Casimir bounds for Fe₁₂ as a 12-site fragment of the triangular lattice

All 12 sites are Fe³⁺ (s = 5/2). H = Σ J Sᵢ·Sⱼ over 19 bonds (model values, cm⁻¹):
J = 10 on 1–2, 1–5, 2–5, 2–6, 3–4, 3–7, 3–8, 4–8, 5–6, 5–9, 5–10, 6–7, 6–10, 7–8, 7–11, 8–11, 8–12, 9–10, 11–12
Bound E₀, the lowest of its 2.2×10⁹ energies, by splitting H into solvable pieces.

Bounds are rounded outwards (lower ones down, upper ones up). Gaps, the slack and its shares come from the printed numbers.

If H is a sum of pieces, E₀ is at least the sum of their lowest eigenvalues. S(A) sums the spins on the sites A, so S(A)² = Σ s(s+1) + 2Σ Sᵢ·Sⱼ. Two such spins of sizes a and b, coupled to c (written a ⊗ b → c), have S(A)·S(B) = [c(c+1) − a(a+1) − b(b+1)]/2. Images are under the 8 symmetries generated by (3 11)(4 12) and (1 4)(2 3)(5 8)(6 7)(9 12)(10 11).

Minimizing each bond, E₀ ≥ −19×10×(5/2)×(5/2 + 1) = −1662.5. That would need S₅·S(1,2,6,9,10) = −5×8.75 = −43.75, below its minimum −33.75.

A star is a site with some of its neighbours. A linear program shares the couplings among stars:
  5 S₅·S(1,2,6,9,10) ≥ −5×(5/2)×(25/2 + 1) = −168.75; likewise S₈·S(3,4,7,11,12)
  5 S₆·S(2,5,7,10) ≥ −5×(5/2)×(10 + 1) = −137.5; likewise S₇·S(3,6,8,11)
  5 S₂·S(1,5,6) ≥ −5×(5/2)×(15/2 + 1) = −106.25; likewise S₃·S(4,7,8), S₁₀·S(5,6,9) and S₁₁·S(7,8,12)
  5 S₁·S(2,5) ≥ −5×(5/2)×(5 + 1) = −75; likewise S₄·S(3,8), S₉·S(5,10) and S₁₂·S(8,11)
Pairs in several pieces get their full J: 2×5 = 10 on 1–2, 1–5, 2–5, 2–6, 5–6, 6–7 (and pairs equivalent by symmetry). So E₀ ≥ −2×168.75 − 2×137.5 − 4×106.25 − 4×75 = −1337.5. No weights do better: ⟨Sᵢ·Sⱼ⟩ = −8.75 on 1–2, 3–4, 5–6, 7–8, 9–10, 11–12; −6.25 on 1–5, 2–5, 2–6, 3–7, 3–8, 4–8, 5–9, 5–10, 6–7, 6–10, 7–11, 8–11, 8–12 obeys all such inequalities at this energy. But it makes S(1,2,5)² = 26.25 + 2×(−8.75 − 2×6.25) = −16.25, below its minimum 0.75.

Adding triangles:
  5 S₆·S(2,5,7,10) ≥ −5×(5/2)×(10 + 1) = −137.5; likewise S₇·S(3,6,8,11)
  5 S₆·S(2,5,10) ≥ −5×(5/2)×(15/2 + 1) = −106.25; likewise S₇·S(3,8,11)
  5 S(1,2,5)² ≥ 5×(1/2)×(3/2) = 3.75; likewise S(3,4,8)², S(5,9,10)² and S(8,11,12)²
Pairs in several pieces get their full J: 2×5 = 10 on 2–6, 5–6, 6–7 (and pairs equivalent by symmetry). Subtract the squares' s(s+1) terms, 60×8.75 = 525. So E₀ ≥ −2×137.5 − 2×106.25 + 4×3.75 − 525 = −997.5. Bicliques such as S(1,6)·S(2,5) gain nothing.

S(A)², S(B)² and S(A)·S(B) commute, so mixed pieces are solvable too, bonded or not:
  6.9 S₆·S(2,5,7,10) + 0.95 S(2,5,7,10)² is least at 5/2 ⊗ 9 → 13/2: 6.9×(−25) + 0.95×90 = −87 [2 images]
  −1.9 S₆·S(3,7,8,11) + 0.6 S(3,7,8,11)² is least at 5/2 ⊗ 3 → 11/2: −1.9×7.5 + 0.6×12 = −7.05 [2 images]
  1.9 S₆·S(2,5,10) + 0.35 S(2,5,10)² is least at 5/2 ⊗ 13/2 → 4: 1.9×(−18.75) + 0.35×48.75 = −18.5625 [2 images]
  10 S₁·S(2,5) + 3.1 S(2,5)² is least at 5/2 ⊗ 4 → 3/2: 10×(−12.5) + 3.1×20 = −63 [4 images]
  −3.8 S₂·S₁₀ ≥ −3.8×(5/2)×(5/2) = −23.75; likewise S₃·S₁₁
Pairs in several pieces get their full J: 6.2 + 1.9 + 1.2 + 0.7 = 10 on 2–5; 6.9 + 1.9 + 1.2 = 10 on 2–6, 5–6; 1.9 − 1.9 = 0 on 2–7, 5–7; 1.9 + 1.2 + 0.7 − 3.8 = 0 on 2–10; 2×6.9 − 2×1.9 = 10 on 6–7 (and pairs equivalent by symmetry). Subtract the squares' s(s+1) terms, 39.3×8.75 = 343.875. So E₀ ≥ −2×87 − 2×7.05 − 2×18.5625 − 4×63 − 2×23.75 − 343.875 = −868.6.

Any state's mean energy bounds E₀ from above. A collinear state with 2, 4, 5, 7, 10, 12 down frustrates 2–5, 3–8, 5–10, 8–11 and gives −15×62.5 + 4×62.5 = −687.5. In a coupled state Sᵢ acts as gᵢS(A) (projection theorem), with g = 1 at first. Joining A to B adds the energy K times the product S(A)·S(B), where K = Σ J gᵢgⱼ over the bonds between them:
  Align S(1,6) to 5: g = 1/2.
  Align S(3,8) to 5: g = 1/2, inner bonds 10×6.25 = 62.5.
  Align S(5,10) to 5: g = 1/2, inner bonds 10×6.25 = 62.5.
  Align S(7,12) to 5: g = 1/2.
  S(3,8) with S₄, 5 ⊗ 5/2 → 5/2: product (8.75 − 30 − 8.75)/2 = −15, K = 2×10×(1/2) = 10, energy −150; g scales by (30 − 15)/8.75 = 12/7 and −5/7.
  S(5,10) with S₉, 5 ⊗ 5/2 → 5/2: product (8.75 − 30 − 8.75)/2 = −15, K = 2×10×(1/2) = 10, energy −150; g scales by (30 − 15)/8.75 = 12/7 and −5/7.
  S(3,4,8) with S(7,12), 5/2 ⊗ 5 → 5/2: product (8.75 − 8.75 − 30)/2 = −15, K = 3×10×(1/2)×(6/7) = 90/7, energy −1350/7; g scales by (8.75 − 15)/8.75 = −5/7 and 12/7.
  S(1,6) with S(5,9,10), 5 ⊗ 5/2 → 5/2: product (8.75 − 30 − 8.75)/2 = −15, K = 3×10×(1/2)×(6/7) = 90/7, energy −1350/7; g scales by (30 − 15)/8.75 = 12/7 and −5/7.
  S(1,5,6,9,10) with S₁₁, 5/2 ⊗ 5/2 → 5: product (30 − 8.75 − 8.75)/2 = 6.25, K = 0, energy 0; g scales by 1/2 and 1/2.
  S₂ with S(3,4,7,8,12), 5/2 ⊗ 5/2 → 5: product (30 − 8.75 − 8.75)/2 = 6.25, K = 0, energy 0; g scales by 1/2 and 1/2.
  S(1,5,6,9,10,11) with S(2,3,4,7,8,12), 5 ⊗ 5 → 0: product (0 − 30 − 30)/2 = −30, K = 4×10×(3/7)×(1/2) + 2×10×(−15/49)×(1/2) + 10×(3/7)×(3/7) = 360/49, energy −10800/49.
So E₀ ≤ 2×62.5 − 2×150 − 2×1350/7 − 10800/49 = −38275/49, with S = 0.

method | certified E₀ | relative gap to −820.39
19 bonds | ≥ −1662.50 | 103%
+ 94 stars | ≥ −1337.50 | 63%
+ 8 triangles | ≥ −997.50 | 22%
+ 6 bicliques | ≥ −997.50 | 22%
12 pieces as above | ≥ −868.60 | 5.9%
best mixed pieces found on pairs, ≤ 6 connected sites, stars or bicliques (0.2 s) | ≥ −868.21 | 5.8%
SDP, ⟨O†O⟩ ≥ 0 for O linear in the spins (19 moments, <0.1 s) | ≥ −982.84 | 20%
SDP, O quadratic (441 moments, 0.4 s) | ≥ −827.66 | 0.89%
collinear | ≤ −687.50 | 16%
coupled | ≤ −781.12 | 4.8%
matrix-product state (80 multiplets kept, S = 0, 3 s) | ≤ −820.39 | 0

Uncertified ⟨Sᵢ·Sⱼ⟩, averaged over images, in the matrix-product state (coupled state in brackets): −6.66 (−6.96) on 1–2, −5.83 (−6.96) on 1–5, 2.29 (5.42) on 2–5, −6.47 (−6.43) on 2–6, −4.52 (−6.43) on 5–6, −6.32 (−5.51) on 6–7. The last split's slack, −820.39 + 868.6 = 48.21, divides among its pieces by how far their means in that state (from unrounded correlations) exceed their minima:
piece | mean | minimum | share with images
10 S₁·S(2,5) + 3.1 S(2,5)² | −56.5 | −63 | 54%
−1.9 S₆·S(3,7,8,11) + 0.6 S(3,7,8,11)² | −1.9 | −7.05 | 21%
−3.8 S₂·S₁₀ | −21.3 | −23.75 | 10%
6.9 S₆·S(2,5,7,10) + 0.95 S(2,5,7,10)² | −85.2 | −87 | 7%
1.9 S₆·S(2,5,10) + 0.35 S(2,5,10)² | −16.8 | −18.5625 | 7%
Rounding makes the shares total 99%.